Free energy of the three-state Potts antiferromagnet on the bow-tie lattice with two types of bond

The infinite bow-tie lattice has sites A and B in each cell (x,y). With a bare letter meaning cell 0, the bonds of type 1 are the translates of A–A(1,0), A–B and A–B(−1,0); those of type 2 are the translates of A–B(0,−1) and A–B(−1,−1). Each site has one of the colours a, b, c, and δᵢⱼ is 1 for equal colours and 0 otherwise. The Boltzmann weight has a factor (4/5)^δᵢⱼ for each bond of type 1 and (1/8)^δᵢⱼ for each bond of type 2. Z sums these weights on a box of N sites with free boundaries. Bound p = lim (ln Z)/N, which is −βf per site.

Bounds are rounded outwards (lower ones down, upper ones up). Gaps and percentages come from the printed numbers.

Give the states a, b, c independent probabilities (1/43, 21/43, 21/43) on A; (17/21, 2/21, 2/21) on B. By Gibbs–Bogoliubov, p is at least any state's entropy plus its mean log weight, here 0.70321 + 0.35063 ln(4/5) + 0.11185 ln(1/8), so p ≥ 0.3923.

Order the sites by y, then x, then letter, and write the weight as a product of one factor W per site, which depends on that site and on a few earlier ones, its shield. Summing over the last site turns its W into a number R(shield), and so on backwards, so each site multiplies Z by between min R and max R. Moving a positive factor from some sites in one W to their translates in another leaves p unchanged, and can make R more even. Each site is numbered 0, and its shield 1, 2, … is the first k of its list, but always includes those before the semicolon, with which it interacts.
A: B(−1,0), A(−1,0), B(0,−1), B(−1,−1); B(1,−1), B(2,−1), B(−2,0), B(3,−1)
B: A; B(−1,0), B(1,−1), B(0,−1), B(−2,0), B(2,−1), B(3,−1), B(−3,0)
Shield states are listed up to permuting the colours.

With nothing moved, only the sites that interact with site 0 matter.
A: W = (4/5)^(δ₀₁ + δ₀₂) · (1/8)^(δ₀₃ + δ₀₄), so R(aaaa) = 0.010 + 2 = 2.010, R(aaab) = R(aaba) = 1.205, R(aabb) = 1.656, R(aabc) = 0.6400 + 2×0.1250 = 0.8900, R(abaa) = R(abbb) = 1.813, R(abab) = R(abba) = 1.200, R(abcc) = 1.616, and otherwise R = 1.025.
B: W = (4/5)^δ₀₁, and R = 4/5 + 2 = 14/5 always.
Hence, rounding outwards, 0.8900 × 14/5 ≤ e^(2p) ≤ 2.010 × 14/5, and 0.456 ≤ p ≤ 0.864.

At k = 1, move factors from 2,4 of A to 0,3 of A.
A: W = (4/5)^(δ₀₁ + δ₀₂) · (1/8)^(δ₀₃ + δ₀₄) · (6/5)^(δ₀₃ − δ₂₄), so R(aaaa) = 1.677, R(aaab) = 1.221, R(aaba) = 1.025, R(aabb) = 1.659, R(aabc) = 0.9150, R(abaa) = 0.015 + 0.800 + 1 = 1.815, R(abab) = 1.017, R(abac) = R(abbc) = 1.045, R(abba) = 1.220, R(abbb) = 1.513, R(abca) = 1.050, R(abcb) = 0.6667 + 0.0833 + 0.1250 = 0.8750, R(abcc) = 1.619.
B: W = (4/5)^δ₀₁, and R = 4/5 + 2 = 14/5 always.
Hence, rounding outwards, 0.8750 × 14/5 ≤ e^(2p) ≤ 1.815 × 14/5, and 0.448 ≤ p ≤ 0.813.

At k = 2, move factors from 2,4 of A to 0,3 of A and 3,4 of A to 0,2 of B.
A: W = (4/5)^(δ₀₁ + δ₀₂) · (1/8)^(δ₀₃ + δ₀₄) · (7/6)^(δ₀₃ − δ₂₄) · (2/3)^δ₃₄, so R(aaaa) = 1.150, R(aaab) = 0.093 + 0.125 + 1 = 1.218, R(aaba) = 1.051, R(aabb) = 1.105, R(aabc) = 0.9108, R(abaa) = 1.210, R(abab) = 1.043, R(abac) = R(abbc) = 1.042, R(abba) = 1.217, R(abbb) = 1.037, R(abca) = 1.046, R(abcb) = 0.6857 + 0.0857 + 0.1250 = 0.8964, R(abcc) = 1.079.
B: W = (4/5)^δ₀₁ · (3/2)^δ₀₂, so R(aa) = 6/5 + 2 = 16/5, R(ab) = 4/5 + 3/2 + 1 = 33/10.
Hence, rounding outwards, 0.8964 × 16/5 ≤ e^(2p) ≤ 1.219 × 33/10, and 0.526 ≤ p ≤ 0.696.

At k = 4, move factors from 2,4 of A to 0,3 of A; 1,3 of A to 0,3 of B; 1,4 of A to 0,4 of B; 3,4 of A to 0,2 of B and 2,3 of A to 1,3 of B.
A: W = (4/5)^(δ₀₁ + δ₀₂) · (1/8)^(δ₀₃ + δ₀₄) · (14/13)^(δ₀₃ − δ₂₄) · (8/9)^(δ₁₃ + δ₁₄) · (5/8)^δ₃₄ · (26/27)^δ₂₃, so R(aaaa) = 0.00476 + 2×0.44157 = 0.8879, R(aaab) = 0.074 + 0.107 + 0.856 = 1.037, R(aaba) = 1.003, R(aabb) = 1.036, R(aabc) = 0.8996, R(abaa) = 0.8955, R(abab) = 0.9968, R(abac) = 0.9179, R(abba) = 1.034, R(abbb) = 1.013, R(abbc) = 0.9944, R(abca) = 0.9197, R(abcb) = 0.9607, R(abcc) = 1.011.
B: W = (4/5)^δ₀₁ · (9/8)^(δ₀₃ + δ₀₄) · (8/5)^δ₀₂ · (27/26)^δ₁₃, so R(aaaa) = 3.759, R(aaab) = 3.702, R(aaba) = 3.565, R(aabb) = 3.546, R(aabc) = 1.280 + 2×1.125 = 3.530, R(abaa) = 3.751, R(abab) = 0.935 + 1.869 + 1.038 = 3.842, R(abac) = 3.764, R(abba) = 3.700, R(abbb) = 3.825, R(abbc) = R(abcb) = 3.725, R(abca) = 3.625, R(abcc) = 3.666.
Hence, rounding outwards, 0.8878 × 3.530 ≤ e^(2p) ≤ 1.037 × 3.843, and 0.571 ≤ p ≤ 0.692.

Next, arbitrary moved factors are optimized for each side separately, the lower one by a local search. The upper bound is then the Markov entropy decomposition, which replaces the entropy per site by that of a site given its shield. Gaps are relative to Δ = p − 0.2939, the gain over uniformly random states, which is 0.346 at the midpoint of the best bounds.
k | shield states | p ≥ | p ≤ | gap/Δ | time
1 | 15 | 0.507 | 0.801 | 85% | 0.1 s
2 | 16 | 0.587 | 0.692 | 30% | 0.2 s
3 | 19 | 0.598 | 0.680 | 24% | 0.2 s
4 | 28 | 0.617 | 0.660 | 12% | 0.2 s
5 | 82 | 0.6357 | 0.6429 | 2.1% | 0.3 s
6 | 244 | 0.6379 | 0.6410 | 0.90% | 0.7 s
7 | 730 | 0.6385 | 0.6404 | 0.55% | 7 s
8 | 2,188 | 0.63935 | 0.63957 | 0.064% | 31 s

Adding B(3,−1) for A and B(−3,0) for B at k = 8 divides the gap by 8.6, while adding B(1,−1) for B at k = 3 removes 22% of it. The Bethe approximation, 0.6503, lies 3.1% of Δ above the best upper bound. At k = 6, the upper bound is 0.864 with nothing moved, no better with one-site factors, 0.6611 with pairs, 0.6418 with triples and 0.6410 with four-site factors, as with all factors.

The local distribution that attains the k = 8 upper bound has, uncertified, ⟨δᵢⱼ⟩ = 0.314 on type 1 and ⟨δᵢⱼ⟩ = 0.063 on type 2, against 0.234 and 0.112 in the product state. With the weight (1/8)^(δᵢⱼ) changed to w^(δᵢⱼ), w = 5/42 gives p ≤ 0.63657 and w = 21/160 gives p ≤ 0.64270. As p is convex in ln w, with slope ⟨δᵢⱼ⟩ on type 2, chords to p ≥ 0.63935 prove 0.056 ≤ ⟨δᵢⱼ⟩ ≤ 0.069, averaged over bonds of type 2.